Diamagnetism and the Landau bound combined

(a) A particle in the plane has H = Π² + V, where Π = p − A and ħ = 2m = 1. The field curl A is B = 8r², and V = r⁴/2. Enclose its lowest energy E₀ over all angular momenta.
(b) As in (a), with V = 3r⁴.

Bounds are rounded outwards (lower ones down, upper ones up). Gaps and percentages come from the rounded numbers as printed.

(a) As [Π₁, Π₂] = iB, Π² − B is a square. By the diamagnetic inequality also Π² ≥ div W − W² for any radial field W, with div W = W′ + W/r. Mixing them in shares θ and 1 − θ gives H ≥ U = V + θB + (1 − θ)(div W − W²).

θ = 1 has U = r⁴/2 + 8r², and so E₀ ≥ 0.

θ = 0 with W = r²/6 + r has
  U = r⁴/2 + (−r⁴/36 − r³/3 − r² + r/2 + 2) = 17r⁴/36 − r³/3 − r² + r/2 + 2
  U − 31/20 = 17r⁴/36 − r³/3 − r² + r/2 + 9/20 = r(r − 6/5)²(17r/36 + 4/5) + (6/25)(r − 163/120)² + 431/60000 ≥ 0
so E₀ ≥ 31/20 = 1.55.

θ = 1/2 with W = 3r has
  U = r⁴/2 + (1/2)·8r² + (1/2)(6 − 9r²) = r⁴/2 − r²/2 + 3
  U − 23/8 = r⁴/2 − r²/2 + 1/8 = (1/2)(r² − 1/2)² ≥ 0
so E₀ ≥ 23/8 = 2.875.

Upper bound. Take A azimuthal, of size 2r³. Radial states see the potential 4r⁶ + r⁴/2. Take ψ = (1 + 3r²/2)φ with φ = e^(−9r²/4), so that ψ′/φ = −27r³/4 − 3r/2. Averaging over the normalized φ², ⟨rⁿ⁺²⟩/⟨rⁿ⟩ = (n + 2)/9, so ⟨r²⟩ = 2/9, ⟨r⁴⟩ = 8/81, ⟨r⁶⟩ = 16/243, ⟨r⁸⟩ = 128/2187 and ⟨r¹⁰⟩ = 1280/19683. Then
  norm = ⟨9r⁴/4 + 3r² + 1⟩ = 2/9 + 2/3 + 1 = 17/9
  kinetic = ⟨729r⁶/16 + 81r⁴/4 + 9r²/4⟩ = 3 + 2 + 1/2 = 11/2
  potential = ⟨9r¹⁰ + 105r⁸/8 + 11r⁶/2 + r⁴/2⟩ = 1280/2187 + 560/729 + 88/243 + 4/81 = 3860/2187
and E₀ ≤ (11/2 + 3860/2187)/(17/9) = 31777/8262 < 3.847.

So 2.875 ≤ E₀ ≤ 3.847, a gap of 26% of ⟨Π²⟩ (3.69). Numerically (uncertified) E₀ ≈ 3.8139. On the same scale the lower bounds 0.000, 1.550 and 2.875 miss it by 103%, 61% and 25%, and the upper by 0.90%.

(b) θ = 1 has U = 3r⁴ + 8r², and so E₀ ≥ 0.

θ = 0 with W = r²/2 + 3r/2 has
  U = 3r⁴ + (−r⁴/4 − 3r³/2 − 9r²/4 + 3r/2 + 3) = 11r⁴/4 − 3r³/2 − 9r²/4 + 3r/2 + 3
  U − 3 = 11r⁴/4 − 3r³/2 − 9r²/4 + 3r/2 = r(r − 2/3)²(11r/4 + 7/6) + r(r − 23/24)² + 109r/1728 ≥ 0
so E₀ ≥ 3.

θ = 1/3 with W = r²/2 + 5r/2 has
  U = 3r⁴ + (1/3)·8r² + (2/3)(−r⁴/4 − 5r³/2 − 25r²/4 + 3r/2 + 5) = 17r⁴/6 − 5r³/3 − 3r²/2 + r + 10/3
  U − 10/3 = 17r⁴/6 − 5r³/3 − 3r²/2 + r = r(r − 2/3)²(17r/6 + 19/9) + r²/18 + 5r/81 ≥ 0
so E₀ ≥ 10/3 > 3.333.

Upper bound. Take A azimuthal, of size 2r³. Radial states see the potential 4r⁶ + 3r⁴. Take ψ = (1 + 2r²)φ with φ = e^(−5r²/2), so that ψ′/φ = −10r³ − r. Averaging over the normalized φ², ⟨rⁿ⁺²⟩/⟨rⁿ⟩ = (n + 2)/10, so ⟨r²⟩ = 1/5, ⟨r⁴⟩ = 2/25, ⟨r⁶⟩ = 6/125, ⟨r⁸⟩ = 24/625 and ⟨r¹⁰⟩ = 24/625. Then
  norm = ⟨4r⁴ + 4r² + 1⟩ = 8/25 + 4/5 + 1 = 53/25
  kinetic = ⟨100r⁶ + 20r⁴ + r²⟩ = 24/5 + 8/5 + 1/5 = 33/5
  potential = ⟨16r¹⁰ + 28r⁸ + 16r⁶ + 3r⁴⟩ = 384/625 + 672/625 + 96/125 + 6/25 = 1686/625
and E₀ ≤ (33/5 + 1686/625)/(53/25) = 5811/1325 < 4.386.

So 3.333 ≤ E₀ ≤ 4.386, a gap of 28% of ⟨Π²⟩ (3.77). Numerically (uncertified) E₀ ≈ 4.3587. On the same scale the lower bounds 0.000, 3.000 and 3.333 miss it by 116%, 36% and 27%, and the upper by 0.72%.